Zero-point energy of ²⁴Mg¹⁹F from local energies

The ²Σ⁺ state of ²⁴Mg¹⁹F, not rotating and with electron spin ignored, is modelled in cm⁻¹ on the whole line by

H = −4.071 d²/dx² + V, V = 30370y² − 1800y³ + 4600y⁴, y = 1 − e⁻ˣ < 1.

Here x = 1.6(r − 1.765) for a bond length r in Å, and the reduced mass 10.601 u gives the kinetic coefficient K = 4.071. V was fitted to CCSD(T)/def2-TZVPP energies from 1.54 to 2.18 Å (rms error 5 cm⁻¹ about its unrounded minimum) and made to keep a single well outside that range; the rounded numbers define H.

Enclose the lowest eigenvalue E₀, and test the spectroscopic formulas for ²⁴Mg¹⁹F against it. All claims are about this model, not about experiment.

Bounds, including any figure marked "at least", are rounded outwards (lower ones down, upper ones up). Slacks and percentages come from the printed numbers.

Expanding, V = 30370(x² − 1.059x³ + 0.8237x⁴ + …). Perturbation theory then gives levels Y₀₀ + ωₑ(v + ½) − ωₑxₑ(v + ½)², with ωₑ = 2√(4.071·30370) = 703.23899, ωₑxₑ = 3.53482 and Dunham's constant Y₀₀ = 0.25826.

A Morse curve D(y − η)² has levels (2v + 1)√(KD)(1 − η) − K(v + ½)². With D = 30236 and η = 0.00014, V minus that curve is about −0.0005926 + 8.466y + 134y² − 1800y³ + 4600y⁴, which is at least −0.11 (lowest at y = −0.022). So

E₀ ≥ √(4.071·30236)·0.99986 − 4.071/4 − 0.11 ≥ 349.66.

For A = d/dx + W(y), H = K A†A + U with U = V − KW² + K(1 − y)dW/dy, so E₀ ≥ min U. A linear W repeats the Morse comparison. A term wy² in W would cancel the −1800y³ at w ≈ −2.56, and keeps U bounded below for |w| < √(4600/4.071) = 33.6. Take

W = −0.5295 + 86.46y − 2.54y²,
U ≈ 350.837 + 0.08606y − 52.34y² − 11.95y³ + 4574y⁴.

U has minima 350.686 at y = −0.075 and 350.689 at y = 0.076, so E₀ ≥ 350.68. That removes 77% of the Morse bound's slack. It is still 0.31 under the best upper bound below, 350.9904634. In an uncertified grid solution the discarded K⟨A†A⟩ accounts for 0.00073 cm⁻¹, and the rest is the mean of U above the bound.

From above, take φ = exp(−86.05x − 86.6e⁻ˣ). Integrating by parts, 173.2⟨yⁿ⁺¹⟩ = (1.1 − n)⟨yⁿ⟩ + n⟨yⁿ⁻¹⟩, so ⟨y⟩ = 0.006351, ⟨y²⟩ = 0.0057773389, ⟨y³⟩ = 4.332×10⁻⁵ and ⟨y⁴⟩ = 9.9594×10⁻⁵. The kinetic energy is 4.071·86.05/2, and

E₀ ≤ ⟨H⟩ ≈ 175.15478 + 175.45778 − 0.07797 + 0.45813, at most 350.9928.

The local energy Hφ/φ ≈ 351.317 + 35.25y − 160.7y² − 1800y³ + 4600y⁴ has variance σ² = 5.2892. Also V ≥ 30300(y − 0.0004)² − 1, which puts E₁ above 1043. Temple's inequality, E₀ ≥ ⟨H⟩ − σ²/(E₁ − ⟨H⟩), then lowers ⟨H⟩ by 5.2892/(1043 − 350.9928) ≈ 0.00764, to E₀ ≥ 350.9850.

Now multiply φ by a polynomial F(y). Any positive ψ gives Barta's bound E₀ ≥ min Hψ/ψ, which is the factorization with W = −ψ′/ψ; a linear program chooses F for it. Temple's bound uses the F of lowest energy (Ritz's). Each slack is the distance below 350.9904634, relative to the anharmonic shift |E₀ − ωₑ/2| = 0.629.

degree ≤ | Barta | slack | Temple | slack | Ritz (upper) | time
0 | 335.31 | 2490% | 350.9850 | 0.87% | 350.9928 | 200 ms
2 | 349.23 | 280% | 350.9853 | 0.82% | 350.9927 | 400 ms
4 | 350.73 | 41% | 350.9904535 | 0.0016% | 350.9904656 | 500 ms
6 | 350.9876 | 0.46% | 350.9904633 | 1.6×10⁻⁵% | 350.9904634 | 700 ms
8 | 350.99015 | 0.050% | 350.9904633 | 1.6×10⁻⁵% | 350.9904634 | 1.4 s

Barta's certificate for degree ≤ 4 is F = 1 − 0.0204y + 0.06y² + 0.895y³ + 0.39y⁴. Its local energy dips to 350.734 at y = −0.073 and 350.739 at y = 0.070, while φ has an rms width of 0.076 in y. Sturm's theorem shows that neither F nor (H − 350.73)(Fφ)/φ has a root with y ≤ 1.

Barta's bound passes Temple's for φ alone at degree 6. For ²⁴Mg¹⁹F the best enclosure is 350.9904633 ≤ E₀ ≤ 350.9904634 cm⁻¹. Hence ωₑ/2 = 351.619 is too high by at least 0.62, ωₑ/2 − ωₑxₑ/4 = 350.736 is too low by at least 0.25 and ωₑ/2 − ωₑxₑ/4 + Y₀₀ = 350.99405 is too high by at least 0.0035.

Gaps and ratios use the printed bounds unless stated. Intermediate decimals and uncertified values are each rounded from full precision. The final lower bound is the table's at degree 6, and the worked certificates are lower rungs.